Building the Kantorovich potential of four electrons on 11 sites of a honeycomb lattice

A finite lattice model has four electrons, at most one per site. Along two unit vectors at 60°, the sites are A (3,0), B (2,1), C (0,2), D (2,2), E (3,2), F (0,3), G (1,3), H (1,4), J (2,4), K (2,5), L (1,6):

      A
     B
  C   D E
   F G
      H J
         K
        L

The Coulomb pair energy 100/r is rounded to w = 100, 58, 50, 38, 33, 29, 28, 25, 23, 22, 19 at squared distances r² = 1, 3, 4, 7, 9, 12, 13, 16, 19, 21, 28. The mean occupations are ρ = A 0.2, B 0.25, C 0.4, D 0.3, E 0.25, F 0.45, G 0.4, H 0.45, J 0.35, K 0.4, L 0.55. A plan is a mixture of configurations (lists of occupied sites) with these means, and V is the least mean repulsion of any plan. No quantum state with these occupations has less.

The pair energies are
    B  C   D   E   F   G   H   J   K   L
A 100 38  58  50  33  38  29  28  22  19
B     58 100  58  50  58  38  33  25  22
C         50  33 100  58  38  29  23  22
D            100  58 100  58  50  33  28
E                 38  58  50  58  38  29
F                    100  58  38  29  28
G                        100  58  38  33
H                            100  58  50
J                                100  58
K                                    100

Given any potential u on the sites, call a configuration's repulsion minus its sum of u its net energy. If c is the lowest of the 330 net energies, averaging gives V ≥ c + Σ u_i ρ_i. Start from the Hartree potential Σ_{j≠i} w_ij ρ_j, rounded: u = A 142, B 184, C 162, D 220, E 182, F 192, G 233, H 212, J 212, K 184, L 142. The lowest is CDHK, with c = 260 − 162 − 220 − 212 − 184 = −518, so V ≥ −518 + 751.6 = 233.6.

If every lowest configuration has at most k electrons in a set S, but ρ(S) > k, raising u on S by δ gains δ(ρ(S) − k), until a fuller configuration ties. Each step scans many sets for an S with a large gain. It lists the configurations that are lowest, then one that ties with them soonest and its present net energy. A site written twice counts double, and is raised by 2δ.
1. S = ACEFHJL has ρ = 2.65 but gets 2 from CDHK. DFJL has 3 there, at 260 − 220 − 192 − 212 − 142 = −506, so δ = 12. Now u = (154, 184, 174, 220, 194, 204, 233, 224, 224, 184, 154), c = −542, V ≥ 241.4.
2. S = ABEGHL has ρ = 2.1 but gets 1 from CDHK, DFJL. BFHK has 2 there, at 258 − 184 − 204 − 224 − 184 = −538, so δ = 4. Now u = (158, 188, 174, 220, 198, 204, 237, 228, 224, 184, 158), c = −546, V ≥ 245.8.
3. S = CFGHL has ρ = 2.25 but gets 2 from BFHK, CDHK, DFJL. CEHL has 3 there, at 222 − 174 − 198 − 228 − 158 = −536, so δ = 10. Now u = (158, 188, 184, 220, 198, 214, 247, 238, 224, 184, 168), c = −566, V ≥ 248.3.
4. S = AG has ρ = 0.6 but gets none from BFHK, CDHK, CEHL, DFJL. ACGJ has 2 there, at 249 − 158 − 184 − 247 − 224 = −564, so δ = 2/2 = 1. Now u = (159, 188, 184, 220, 198, 214, 248, 238, 224, 184, 168), c = −566, V ≥ 248.9.
5. S = AABBCCDDEFFGGHKLL has ρ = 6.2 but gets 6 from ACGJ, AFHK, BFHK, BGJL, CDHK, CEGK, CEHL, CGJL, DFJL. CEGL has 7 there, at 233 − 184 − 198 − 248 − 168 = −565, so δ = 1. Now u = (161, 190, 186, 222, 199, 216, 250, 239, 224, 185, 170), c = −572, V ≥ 249.1.
6. S = DEFGGHHJ has ρ = 3.05 but gets 3 from ACGJ, AFHK, BFHK, BGJL, CDHK, CEGK, CEGL, CEHL, CGJL, DFJL. EFHL has 4 there, at 253 − 199 − 216 − 239 − 170 = −571, so δ = 1. Now u = (161, 190, 186, 223, 200, 217, 252, 241, 225, 185, 170), c = −575, V ≥ 249.15.

The lowest configurations can now be mixed into ρ, and such a plan attains the bound:
probability | configuration | repulsion | sum of u
0.2 | CEGL | 33 + 58 + 22 + 58 + 29 + 33 = 233 | 808
0.15 | AFHK | 33 + 29 + 22 + 58 + 29 + 58 = 229 | 804
0.15 | BGJL | 58 + 33 + 22 + 58 + 33 + 58 = 262 | 837
0.15 | CDHK | 50 + 38 + 23 + 58 + 33 + 58 = 260 | 835
0.15 | DFJL | 58 + 50 + 28 + 38 + 28 + 58 = 260 | 835
0.1 | BFHK | 50 + 38 + 25 + 58 + 29 + 58 = 258 | 833
0.05 | ACGJ | 38 + 38 + 28 + 58 + 29 + 58 = 249 | 824
0.05 | EFHL | 38 + 50 + 29 + 58 + 28 + 50 = 253 | 828
Hence V = 0.2·233 + 0.15·229 + 0.15·262 + 0.15·260 + 0.15·260 + 0.1·258 + 0.05·249 + 0.05·253 = 249.15, which is 126.96 below the mean field, Σ_{i<j} w_ij ρ_i ρ_j = 376.11. Relative to that 126.96, the gap was 12% initially, 6.1% after step 1, 0.67% after step 3 and 0.039% after step 5.